The order of the levels of the exponential-cosine screened Coulomb potential

In the continuum in three dimensions, H = −½∇² + V(r) in atomic units, with V(r) = −e^(−0.02r) cos(0.02r)/r. A level's label starts with its number of radial nodes plus ℓ + 1. In what order do the lowest levels come, and how short a proof does each step have?

Bounds are rounded outwards (lower ones down, upper ones up), and each staircase's heights away from the curve that it bounds, sometimes with an extra margin. Gaps between levels come from the printed numbers.

At a fixed energy ε, w = √r times the radial function obeys w″ = Qw in the variable ln r, with Q = (ℓ + ½)² + 2r²(V − ε). By Sturm's theorem its zeros count the sector's levels below ε, and raising Q can only remove zeros. So a staircase above Q can prove that one level is below ε, and a staircase below Q that the next is above. The table lists consecutive levels from a validated integration, with the running number of states, not counting spin. It then gives the gap to the next level, between the middles of their intervals and relative to the lower one's binding energy, a separating ε, and the fewest steps found for the two staircases, with at most 60 each and round radii.

level | E between | states | gap | ε | steps
1s | −0.4801 and −0.4800 | 1 | 78% | −0.22 | 5 + 4
2s | −0.1051036 and −0.1051035 | 2 | 0.027% | – | none found
2p | −0.1050747 and −0.1050746 | 5 | 66% | −0.07 | 6 + 6
3s | −0.0360252 and −0.0360251 | 6 | 0.16% | – | none found
3p | −0.0359677 and −0.0359676 | 9 | 0.33% | – | none found
3d | −0.035851 and −0.035850 | 14 | 65% | −0.024 | 5 + 9
4s | −0.0125718 and −0.0125717 | 15 | 0.68% | – | none found
4p | −0.0124858 and −0.0124857 | 18 | 1.4% | – | none found
4d | −0.012311 and −0.012310 | 23 | – | – | –

On a step of height ±k², let a be k times its length in ln r. Then y = w′/w becomes k(y + k tanh a)/(k + y tanh a) for +k², and k(y − k tan a)/(k + y tan a) for −k². A finite first step starts w at y = k, and the last step adds a zero if it's entered with y < −k. A wall is an infinitely high step, which starts w at zero or ends the count. Each row gives the radius where a step ends, its height (proved in interval arithmetic), a, the new y and the zeros so far. The proof itself uses unrounded a and y.

For 1s < −0.22, Q = 0.25 + 0.44r² − 2r cos(0.02r)e^(−0.02r), and a staircase above Q must give at least one zero:
r | height | a | y | zeros
0.38 | 0.26 | – | 0.5099 | 0
0.86 | −0.44 | 0.5418 | 0.07567 | 0
3.3 | −1.11 | 1.417 | −4.588 | 0
6.5 | 7.53 | 1.860 | 3.329 | 1
∞ | wall | – | – | 1

For 2s > −0.22, Q = 0.25 + 0.44r² − 2r cos(0.02r)e^(−0.02r), and a staircase below Q must give at most one zero:
r | height | a | y | zeros
0.105 | 0.04 | – | 0.2000 | 0
0.41 | −0.49 | 0.9535 | −0.5606 | 0
5.1 | −1.84 | 3.419 | −1.074 | 1
∞ | 2.53 | – | k ≈ 1.591 | 1

For 2p < −0.07, Q = 2.25 + 0.14r² − 2r cos(0.02r)e^(−0.02r), and a staircase above Q must give at least one zero:
r | height | a | y | zeros
1.3 | 2.26 | – | 1.503 | 0
2.25 | −0.04 | 0.1097 | 0.8103 | 0
3.3 | −1.33 | 0.4417 | 0.1989 | 0
7.8 | −2.39 | 1.330 | −3.998 | 0
14 | 9.36 | 1.790 | 4.683 | 1
∞ | wall | – | – | 1

For 3s > −0.07, Q = 0.25 + 0.14r² − 2r cos(0.02r)e^(−0.02r), and a staircase below Q must give at most two zeros:
r | height | a | y | zeros
0.1 | 0.05 | – | 0.2236 | 0
0.34 | −0.41 | 0.7836 | −0.3074 | 0
0.72 | −1.1 | 0.7869 | −1.926 | 0
2.65 | −3.79 | 2.537 | −0.3445 | 1
12 | −5.32 | 3.484 | −1.231 | 2
∞ | 2.07 | – | k ≈ 1.439 | 2

For 3d < −0.024, Q = 6.25 + 0.048r² − 2r cos(0.02r)e^(−0.02r), and a staircase above Q must give at least one zero:
r | height | a | y | zeros
4.3 | 6.26 | – | 2.502 | 0
7.1 | −0.72 | 0.4255 | 0.9063 | 0
16 | −3.51 | 1.522 | −3.436 | 0
23.5 | 6.57 | 0.9853 | 118.4 | 1
∞ | wall | – | – | 1

For 4s > −0.024, Q = 0.25 + 0.048r² − 2r cos(0.02r)e^(−0.02r), and a staircase below Q must give at most three zeros:
r | height | a | y | zeros
0.073 | 0.1 | – | 0.3162 | 0
0.225 | −0.2 | 0.5034 | 0.05033 | 0
0.43 | −0.6 | 0.5017 | −0.3616 | 0
0.84 | −1.4 | 0.7923 | −2.262 | 0
2.6 | −4.4 | 2.370 | −0.1084 | 1
3.8 | −6.1 | 0.9373 | −3.691 | 1
20 | −11.2 | 5.558 | −0.3663 | 3
26 | −5.3 | 0.6040 | −2.196 | 3
∞ | 5.8 | – | k ≈ 2.408 | 3